Ground state of 15 particles with the Yukawa repulsion exp(−2r)/r on a sphere under gravity

15 identical classical particles lie on the sphere ρ² + z² = 1, each with the energy U = 10(1 + z) (ρ is the distance from the z axis). Each of the 105 pairs adds v = exp(−2r)/r, with r the straight-line distance. Enclose the lowest energy E₀ over all configurations.

Bounds are rounded outwards (lower ones down, upper ones up). Gaps come from the printed bounds.

The tangent in r² at r = 1.46 gives v ≥ 0.10934 − 0.033968r² (rounded outwards). All points lie in a ball of squared radius 1, so Σ_pairs r² ≤ 225, while U ≥ 0, and E₀ ≥ 3.8.

The best of 600 numerical descents (point group Cs), with its particles grouped by place on the meridian, and with distances and energies from the unrounded positions:
particles | ρ | z | azimuths φ (°) | nearest r | ΣU | Σv within
9 | 0.71 to 0.79 | −0.7 to −0.61 | 0 39 78 117 158 198 240 280 321 | 0.47 to 0.51 | 31.6435 | 8.0849
5 | 0.422 | −0.907 | 0 78 151 219 287 | 0.42 to 0.44 | 4.6588 | 5.0242
1 | 0.01 | −1 | 39 | 0.424 | 0.0005 | 0
Pairs between rows add 14.4587 (1 with 2), 2.0317 (1 with 3), 4.8792 (2 with 3). The total, verified and rounded up, gives E₀ ≤ 70.782.

Let K(x, x′) = Σ_m K_m(s, s′) cos m(φ − φ′), s being the place on the meridian. If each K_m is a positive semidefinite form in a few functions of s, then Σ_ij K, with i = j included, is a sum of squares. Subtracting it and sharing the one-body terms among the pairs gives E₀ ≥ 105 min [v − 2K(x, x′) + W(x) + W(x′)] with W = [U − K(x, x)]/14. With functions adapted to the trial configuration above, a semidefinite program picks K at sampled positions, and the minimum is then bounded rigorously on small cells that cover all positions. Its dual, the relaxed optimum, is a pair distribution that no configuration need have. The table gives its (uncertified) particle count and mean z in zones cut midway between the rows above. Gaps are relative to 15a|v′(a)| = 24.6, with a = 0.465 the median nearest distance.
functions for m = 0, 1, … | relaxed optimum | lower bound | gap | seconds
4 2 1 | 8.41 at −0.69, 4.69 at −0.91, 1.9 at −1 | 58.9 | 48% | 6.4
6 3 2 1 | 8.65 at −0.67, 6.3 at −0.93, 0.05 at −0.98 | 64.75 | 25% | 6.9
7 5 4 3 2 1 | 9.1 at −0.67, 5.55 at −0.92, 0.35 at −0.99 | 69.01 | 7.2% | 8.9
10 8 7 6 5 3 2 1 | 8.33 at −0.64, 5.67 at −0.9, 1 at −1 | 70.472 | 1.3% | 13
13 11 10 9 8 7 6 4 3 3 1 | 8.42 at −0.64, 5.58 at −0.9, 1 at −1 | 70.578 | 0.83% | 28

Of the best kernel's gap of 0.204 (with shares from unrounded values), 16% is the trial's Σ_ij K, led by m = 0 (12%). Passing from sampled positions to whole cells loses 49%, and the rest is pairs above the minimum.

The number n of particles with z > cos(13π/16) ≈ −0.831 is 9 in the trial and 8.42 in the best kernel's relaxed optimum. Once n is fixed, pairs with two, one or no particles there can have separate minima. For n = 9 a new kernel gives 36 × 0.675084 + 54 × 0.672421 + 15 × 0.668267 ≥ 70.637. One more kernel is made for n = 0 to 8 together and one for n = 10 to 15 together (81 s in all), and each n takes the best bound from any kernel, the earlier ones included:
n | E, at least
0 to 6 | 70.903
7 | 70.783
8 | 70.664
9 | 70.637
10 | 70.686
11 | 70.761
12 to 15 | 70.833
Bounds above 70.782 rule out all but n = 8 to 11 for a ground state. In all, 70.637 ≤ E₀ ≤ 70.782, a gap of 0.59% against the tangent's 272%.